A two-dimensional donor in a lens-shaped cavity and an electric field

Hard parabolas keep an electron to r + z < 6 and r − z < 8, with H = −½∇² − 1/r − 0.2z, in effective atomic units. Enclose E, the lowest level that is odd in y, in the continuum (y, z) plane.

Bounds are rounded outwards (lower ones down, upper ones up), as are the least and greatest ratios before they are added. Gaps come from the printed numbers.

The cavity runs from z = −4 to 3, so the free atom gives E ≥ −2/9 − 0.6.

With ξ = r + z, η = r − z and ψ = y f(ξ)g(η), r(H − ε)ψ/ψ = α(ξ) + β(η) − 1, where
  αf = −ξf″ − 1.5f′ + (−0.05ξ² − ½εξ)f,
  βg = −ηg″ − 1.5g′ + (0.05η² − ½εη)g.
For positive f and g that vanish at the wall, min α + min β ≥ 1 proves E ≥ ε, and max α + max β ≤ 1 proves E ≤ ε, since (H − ε)ψ/ψ then has one sign (Barta). Put ξ = 6t in f and η = 8t in g, with derivatives in t from now on. When a quotient's numerator and denominator are expanded in t^j(1 − t)^(n − j), it is a weighted mean of the ratios of their coefficients.

At ε = −0.21:
  3αf = −0.5t f″ − 0.75f′ + (1.89t − 5.4t²)f, and a finite α needs f″(1) = −(3/2)f′(1),
  f = (1 − t)(5 − 2t + 5t² − 5t³ + t⁴) = 5 − 7t + 7t² − 10t³ + 6t⁴ − t⁵,
  α = (5.25 − 2.8t + 9.47t² + 6.5t³ − 36.45t⁴ + 28.89t⁵ − 5.4t⁶)/[3(5 − 2t + 5t² − 5t³ + t⁴)],
  with ratios 5.25/15 ≈ 0.3500, 28.7/84 ≈ 0.3417, 74.22/210 ≈ 0.3534, 121.38/285 ≈ 0.4259, 90.62/213 ≈ 0.4254, 30.87/81 ≈ 0.3811, 5.46/12 ≈ 0.4550.
  βg = −0.125t g″ − 0.1875g′ + (0.84t + 3.2t²)g, and a finite β needs g″(1) = −(3/2)g′(1),
  g = (1 − t)(53 − 134t + 129t² − 41t³ − 11t⁴ + 8t⁵) = 53 − 187t + 263t² − 170t³ + 30t⁴ + 19t⁵ − 8t⁶,
  β = (35.0625 − 84.7925t + 150.8525t² − 294.1275t³ + 339.36t⁴ − 140.44t⁵ − 28.48t⁶ + 25.6t⁷)/(53 − 134t + 129t² − 41t³ − 11t⁴ + 8t⁵),
  with ratios 35.0625/53 ≈ 0.6616, 160.645/237 ≈ 0.6778, 378.41/438 ≈ 0.8639, 415.435/449 ≈ 0.9252, 202.7125/290 ≈ 0.6990, 85.825/122 ≈ 0.7035, 23.155/31 ≈ 0.7469, 3.035/4 ≈ 0.7588.
Since 0.341 + 0.661 > 1, E ≥ −0.21.

At ε = −0.11:
  αf = −(1/6)t f″ − 0.25f′ + (0.33t − 1.8t²)f,
  f = (1 − t)(9 − t + 5t² − 4t³ − 2t⁴ + t⁵) = 9 − 10t + 6t² − 9t³ + 2t⁴ + 3t⁵ − t⁶,
  α = (2.5 + 0.47t − 3.28t² + 10.7t³ − 16.82t⁴ + 6.54t⁵ + 3.93t⁶ − 1.8t⁷)/(9 − t + 5t² − 4t³ − 2t⁴ + t⁵),
  with ratios 2.5/9 ≈ 0.278, 17.97/62 ≈ 0.290, 52.04/188 ≈ 0.277, 88.85/321 ≈ 0.277, 90.08/327 ≈ 0.275, 47.03/195 ≈ 0.241, 13.27/62 ≈ 0.214, 2.24/8 ≈ 0.280.
  βg = −0.125t g″ − 0.1875g′ + (0.44t + 3.2t²)g,
  g = (1 − t)(49 − 127t + 136t² − 65t³ + 8t⁴ + 3t⁵) = 49 − 176t + 263t² − 201t³ + 73t⁴ − 5t⁵ − 3t⁶,
  β = (33 − 109.815t + 233.3575t² − 378.3725t³ + 391.975t⁴ − 204.48t⁵ + 26.92t⁶ + 9.6t⁷)/(49 − 127t + 136t² − 65t³ + 8t⁴ + 3t⁵),
  with ratios 33/49 ≈ 0.673, 121.185/216 ≈ 0.561, 267.4675/403 ≈ 0.664, 296.19/425 ≈ 0.697, 170.76/283 ≈ 0.603, 80.56/121 ≈ 0.666, 19.2925/31 ≈ 0.622, 2.185/4 ≈ 0.546.
Since 0.29 + 0.70 < 1, E ≤ −0.11.

Polynomials fitted to flatten α and β do better, and are checked exactly. Numerical solutions guide the fits and each ε. The ranges are taken at ε ≈ E, and gaps are relative to the free level's binding 2/9. Degree 2 gave no enclosure.
degree | range of α | range of β | lower | upper | relative gap | seconds
3 | 0.46 | 0.80 | −1.1 | 0.3 | 6.3 | 0.2
4 | 0.086 | 0.34 | −0.35 | −0.01 | 1.5 | 0.2
6 | 0.0037 | 0.023 | −0.168 | −0.150 | 0.081 | 0.1
8 | 8.6e-5 | 3.6e-4 | −0.16155 | −0.16127 | 0.0013 | 0.2
11 | 1.7e-7 | 2.9e-6 | −0.1614134 | −0.1614114 | 9.0e-6 | 0.2
15 | 1.8e-11 | 9.8e-10 | −0.16141242161 | −0.16141242099 | 2.8e-9 | 0.3
α and β approach the separation constants 0.3252 and 0.6748 (uncertified).

Varying the limit on r + z:
limit on r + z | lower | upper
4.2 | 0.02748 | 0.02749
5.4 | −0.10967 | −0.10966
6 | −0.16142 | −0.16141
8.4 | −0.32772 | −0.32771